Random isotopes in a harmonic kagome bilayer: the zero-point energy

Atoms of mass 1 on the infinite kagome bilayer (one layer directly above the other) have one displacement x each. A site has 4 in-plane bonds and 1 interlayer bond. A bond costs ½K(x_i − x_j)², with K = 1 (in-plane) and 3 (interlayer), and each site has a tether 2x². Independently, with probability 1/2, each atom has its mass multiplied by 2.
Bound the quantum ground-state energy per atom, e, with ħ = 1.

Bounds and ranges, including those in percent, are rounded outwards (lower ends down, upper ends up). Gaps and other percentages come from the printed bounds.

Let ξ = 1 or 1/2 be the factor on an atom's inverse mass, so that ξ_k = ⟨ξᵏ⟩ = 3/4, 5/8, 9/16, 17/32, 33/64. With D the force-constant matrix in mass-weighted coordinates, e = ½ tr √D per atom. This is 1.633904 to 1.633905 if every ξ = 1, and 1.155344 to 1.155345 if every ξ = 1/2. It is jointly concave in the ξ's and, as a trace norm, jointly convex in their square roots. By Jensen's inequality, the uniform crystal with ξ = 3/4 gives e ≤ 1.4151, and that with ξ = 0.7285 ≤ ⟨√ξ⟩² gives e ≥ 1.3945. The latter is also the energy of two pure domains, up to rounding.

At most μ₀ = 1 mode per atom can have ω > 0. The moments μ_k = tr Dᵏ per atom are sums over closed walks on the atoms. Staying has the weight 11/m, and stepping along a bond −K/m. Using one atom j times brings a factor ξ_j:
μ₁ = 11ξ₁ = 33/4
μ₂ = 121ξ₂ + 13ξ₁² = 1327/16
μ₃ = 1331ξ₃ + 429ξ₁ξ₂ − 4ξ₁³ = 30339/32
μ₄ = 14641ξ₄ + 6292ξ₁ξ₃ + 3231ξ₂² − 8ξ₁²ξ₂ + 72ξ₁⁴ = 749731/64
μ₅ = 161051ξ₅ + 86515ξ₁ξ₄ + 91190ξ₂ξ₃ + 2200ξ₁²ξ₃ + 2180ξ₁ξ₂² + 3740ξ₁³ξ₂ − 180ξ₁⁵ = 38873577/256

Now 2e sums ω over the modes, and μ_k sums ω²ᵏ. By Hölder's inequality, e ≤ ½√(μ₀μ₁) ≤ 1.4362 and e ≥ ½√(μ₁³/μ₂) ≥ 1.3009. Polynomials that are nonnegative for ω ≥ 0 and have no odd power beyond ω, summed over the modes, do better:
(ω − 3)⁴(ω² + 12ω + 45) = ω⁶ − 45ω⁴ + 1215ω² − 3888ω + 3645 ≥ 0, so 7776e ≤ 3645μ₀ + 1215μ₁ − 45μ₂ + μ₃, or e ≤ 1.3998.
ω(ω − 3)⁴(ω³ + 12ω² + 52.2ω + 86.4) = ω⁸ − 37.8ω⁶ + 567ω⁴ − 5103ω² + 6998.4ω ≥ 0, so 13996.8e ≥ 5103μ₁ − 567μ₂ + 37.8μ₃ − μ₄, or e ≥ 1.3715.

Such polynomials with n double roots need the moments up to μ_2n, and the best roots are Gauss nodes. The moments are exact, from an expansion in the fluctuations of ξ with the listed number of terms.
n | μ_2n/μ_(2n−1) | terms | e ≥ | e ≤ | gap/upper bound | seconds from n − 1 to n
2 | 12.4 | 499 | 1.3832 | 1.3972 | 1.0% | 0.003
3 | 13.4 | 3406 | 1.39292 | 1.39520 | 0.16% | 0.005
4 | 13.9 | 21650 | 1.39461 | 1.39498 | 0.027% | 0.02
5 | 14.2 | 132032 | 1.394886 | 1.394950 | 0.0046% | 0.3
6 | 14.5 | 792095 | 1.394935 | 1.394947 | 0.00086% | 2
In all, 1.394935 ≤ e ≤ 1.394947.

The random mixture lies 0.022% to 0.024% above two pure domains, so zero-point motion strictly favours demixing. At other probabilities, with n = 5:
probability | μ₁ | μ₂ | e ≥ | e ≤ | excess over domains
0.1 | 10.45 | 123.6575 | 1.586148 | 1.586166 | 0.006% to 0.008%
0.25 | 9.625 | 108.27 | 1.514473 | 1.514509 | 0.013% to 0.017%
0.75 | 6.875 | 58.015625 | 1.275161 | 1.275229 | 0.013% to 0.020%
0.9 | 6.05 | 43.2575 | 1.203266 | 1.203320 | 0.005% to 0.010%